Contact forces on a line: energy bounds for AAABC with masses 2 : 1 : 2

Particles on a continuous line, at zero total momentum, have H = Σpᵢ²/2mᵢ − Σgᵢⱼ δ(xᵢ − xⱼ), with ħ = 1, masses m_A = 2, m_B = 1 and m_C = 2, and couplings g_AA = 1, g_AB = 4, g_AC = 1 and g_BC = 2. Like particles are bosons. Bound the bottom E of the spectrum of AAABC, and test its stability.

Bounds given as decimals are rounded outwards (lower ones down, upper ones up), and decimal values of ε down. Percentages come from the printed numbers.

Pairs. If the kinetic energy is shared out as Σaᵢⱼpᵢⱼ², with pᵢⱼ conjugate to xᵢ − xⱼ, each attractive pair contributes at least −g²/4a. With μ the reduced mass, the naive a = 1/(8μ) drops the pairs' overall motion, and Hall and Post's a = (mᵢ + mⱼ)/(2μΣm) does not. Their optimized version also mixes spectators' momenta into each pᵢⱼ (particles are numbered alphabetically). Percentages are gaps to the best upper bound, relative to its size.
The attractive pairs AA, AB, AC and BC get a = (1/8, 3/16, 1/8, 3/16) and E ≥ 3 × (−2) + 3 × (−64/3) + 3 × (−2) − 16/3 = −244/3 (134%), or a = (2/9, 1/4, 2/9, 1/4) and E ≥ 3 × (−9/8) + 3 × (−16) + 3 × (−9/8) − 4 = −235/4 (69%). With p₁₂ = (p₁ − p₂)/2, p₁₄ = (p₁ − p₄)/2 − (1/20)(p₂ + p₃), p₁₅ = (p₁ − p₅)/2 + (1/13)(p₂ + p₃) + (3/26)p₄ and p₄₅ = (p₄ − p₅)/2 + (3/26)(p₁ + p₂ + p₃), the shares can be a = (0.1192, 0.4495, 0.1371, 0.2570), rounded down, and E ≥ −42.35 (22%).

Orderings. Cut space into the orderings of the particles, and split each contact's g into shares y and y′ for the two orderings that meet there. In one ordering, give the particles numbers u that step up by y from left to right. Completing the squares |∂ᵢΨ + 2mᵢuᵢΨ|², with Σmu shifted to 0, absorbs those shares and leaves the energy ε = −2[Σmu² − (Σmu)²/Σm], so E ≥ min ε. One choice is y = g/2. Another is Barta's, 2mᵢuᵢ = −∂ᵢ ln ψ for ψ = exp(−Σκᵢⱼ|xᵢ − xⱼ|) with κ = μg, and then ε is ψ's local energy. Mirror images are counted together.
Here κ = 1 (AA), 8/3 (AB), 1 (AC) and 4/3 (BC).
ordering | ε for y = g/2 | 2mu from ψ | its ε
AAABC | −391/9 | −17/3, −11/3, −5/3, 20/3, 13/3 | −39
AAACB | −94/9 | −17/3, −11/3, −5/3, 5/3, 28/3 | −169/3
AABAC | −82 | −17/3, −11/3, 4/3, 11/3, 13/3 | −61/3
AABCA | −454/9 | −17/3, −11/3, 4/3, 7/3, 17/3 | −65/3
AACAB | −166/9 | −17/3, −11/3, −1/3, 1/3, 28/3 | −55
AACBA | −355/9 | −17/3, −11/3, −1/3, 4, 17/3 | −247/9
ABAAC | −595/9 | −17/3, −4, 5/3, 11/3, 13/3 | −223/9
ABACA | −595/9 | −17/3, −4, 5/3, 7/3, 17/3 | −235/9
ACAAB | −166/9 | −17/3, −7/3, −5/3, 1/3, 28/3 | −161/3
BAAAC | −166/9 | −28/3, −1/3, 5/3, 11/3, 13/3 | −157/3
Halving is limited by AABAC, where u = (0, 1/2, 5/2, 9/2, 5) and E ≥ −2[389/4 − (45/2)²/9] = −82 (136%). Barta's choice is limited by AAACB, and gives E ≥ −169/3 (62%).

Best shares. Maximizing min ε, with y + y′ ≥ g at each contact, is a convex problem, whose solution is rounded here. The last column compares its multipliers with the orderings' probabilities in the best one-term trial state, each rounded so that they add up to 1.
ordering | y | ε | probability
AAABC | 0.5, 0.5, 3.12, −1.2 | −35.73 | 0.108 / 0.107
AAACB | 0.5, 0.5, 0.68, 3.2 | −35.85 | 0.088 / 0.069
AABAC | 0.5, 1.77, 0.88, 0.09 | −35.75 | 0.107 / 0.131
AABCA | 0.5, 1.9, 0.25, 0.91 | −35.69 | 0.087 / 0.101
AACAB | 0.5, 0.69, 0.32, 3.41 | −35.73 | 0.094 / 0.076
AACBA | 0.5, 0.78, 1.75, 0.59 | −35.83 | 0.083 / 0.091
ABAAC | 0.46, 2.23, 0.5, 0.2 | −35.82 | 0.112 / 0.131
ABACA | 0.54, 2.1, 0.22, 0.8 | −35.72 | 0.091 / 0.101
ACAAB | 0.72, 0.31, 0.5, 3.46 | −35.84 | 0.104 / 0.084
BAAAC | 3.54, 0.5, 0.5, 0.28 | −35.72 | 0.126 / 0.109
So E ≥ −35.85, and with six decimals in y, E ≥ −35.77 (2.8%, 0.1 s).

Upper bounds. The state exp(−Σ c × gap between neighbours) is continuous if each rate c depends only on the two groups that the gap separates, and an ordering then has weight Π1/c, as does its mirror image.
Barta's ψ has c = 17/3 (A|AABC), 28/3 (B|AAAC), 13/3 (C|AAAB), 28/3 (AA|ABC), 29/3 (AB|AAC), 8 (AC|AAB) and 11 (BC|AAA), and the weighted mean of its ε gives E ≤ −33.51. Rates (6.6, 7.9, 5.1, 10, 10, 9, 11) give −34.59, and a sum of six such terms gives −34.81 (6.6 s).

Result. The same method bounds the fragments, whose energies are the break-up thresholds. For the whole cluster, −35.77 ≤ E ≤ −34.81. The thresholds obey E(AAAB) ≥ −26.62, E(AABC) ≥ −20.22, E(AAB) + E(AC) ≥ −14.65 and E(ABC) + E(AA) ≥ −9.33, and the rest are no lower than the last, so AAABC is stable by at least 8.1.